Temple and Schur bounds for V₄Cr as an edge-capped square

Sites 1, 2, 3, 4 are V⁴⁺ (s = 1/2); site 5 is Cr³⁺ (s = 3/2). H = Σ J Sᵢ·Sⱼ over 6 bonds (model values, cm⁻¹):
J = 120 on 1–2, 1–4, 2–3, 3–4
J = 20 on 1–5, 2–5
Bound E(S), the lowest energy of total spin S, and find the ground state's spin.

Bounds are rounded outwards (lower ones down, upper ones up), and the terms of Schur's sum are rounded up. Errors and differences come from the printed numbers.

With S(…) summing spins, H is H₀ = 120 S(1,3)·S(2,4) plus V = 20 S₁·S₅ + 20 S₂·S₅. If S(1,3), S(2,4) and S(1,2,3,4) have spins a, b and c, H₀ has Kambe's levels ε = −60 a(a+1) − 60 b(b+1) + 60 c(c+1). Piece by piece,
  20 S₅·S(1,2) ≥ −20×1×(3/2 + 1) = −50
So V ≥ −50.

By Weyl, a sector's nth level is at least its nth ε − 50; ρ is this bound for n = 2. Its first Kambe state has ⟨H⟩ = η ≥ E, where each bond of V adds J × projection factors × the dot product of the groups it joins. V's squared elements w to other states follow from 6j symbols, and only nonzero ones are listed. Temple gives E ≥ η − Σw/(ρ − η) if η < ρ. The Schur complement gives E ≥ L if L < ρ and Σ w/(ε − 50 − L) ≤ η − L.

S = 3/2, 6 multiplets: (a, b, c) = (1, 1, 0) at ε = −240, (1, 1, 1) at −120, (0, 0, 0) at 0, (0, 1, 1) at 0, …
  η = −240 + 0 + 0 = −240, and ρ = −170.
  To (0, 1, 1) at 0: w = 20²×5/16 = 125
  To (1, 0, 1) at 0: w = 20²×5/16 = 125
  Temple: E ≥ −240 − 250/70 ≥ −243.58.
  Schur: L = −241.31 works, as 125/191.31 + 125/191.31 ≤ 0.654 + 0.654 = 1.308 ≤ 1.31.

S = 1/2, 4 multiplets: (a, b, c) = (1, 1, 1) at ε = −120, (0, 1, 1) at 0, (1, 0, 1) at 0, (1, 1, 2) at 120.
  η = −120 + 20×(1/4)×(−5/2) + 20×(1/4)×(−5/2) = −145, and ρ = −50.
  To (0, 1, 1) at 0: w = 20²×25/32 = 312.5
  To (1, 0, 1) at 0: w = 20²×25/32 = 312.5
  Temple: E ≥ −145 − 625/95 ≥ −151.58.
  Schur: L = −151.18 works, as 312.5/101.18 + 312.5/101.18 ≤ 3.089 + 3.089 = 6.178 ≤ 6.18.

S = 5/2, 4 multiplets: (a, b, c) = (1, 1, 1) at ε = −120, (0, 1, 1) at 0, (1, 0, 1) at 0, (1, 1, 2) at 120.
  η = −120 + 20×(1/4)×(3/2) + 20×(1/4)×(3/2) = −105, and ρ = −50.
  To (0, 1, 1) at 0: w = 20²×9/32 = 112.5
  To (1, 0, 1) at 0: w = 20²×9/32 = 112.5
  Temple: E ≥ −105 − 225/55 ≥ −109.10.
  Schur: L = −108.83 works, as 112.5/58.83 + 112.5/58.83 ≤ 1.913 + 1.913 = 3.826 ≤ 3.83.

Diagonalization certifies −241.10238 ≤ E(3/2) ≤ −241.10237. Errors from that upper end, relative to η − E ≈ −240 + 241.10237 = 1.10237, with Schur and Ritz keeping the lowest Kambe states exactly:
  Weyl: ≥ −290 (4436%)
  Temple: ≥ −243.58 (225%)
  1 to 2 states: ≥ −241.31 (19%), ≤ −240 (100%)
  5 states: ≥ −241.10275 (0.034%), ≤ −241.0965 (0.53%)
With the true second level, about −130.8, in place of ρ, Temple's formula would give −240 − 250/109.2 ≈ −242.29, an error of 108%.

For other spins Weyl gives E(7/2) ≥ 70 from (1, 1, 2). So S = 3/2 is lowest, by between −151.18 + 241.10237 = 89.92237 and −145 + 241.10238 = 96.10238 cm⁻¹.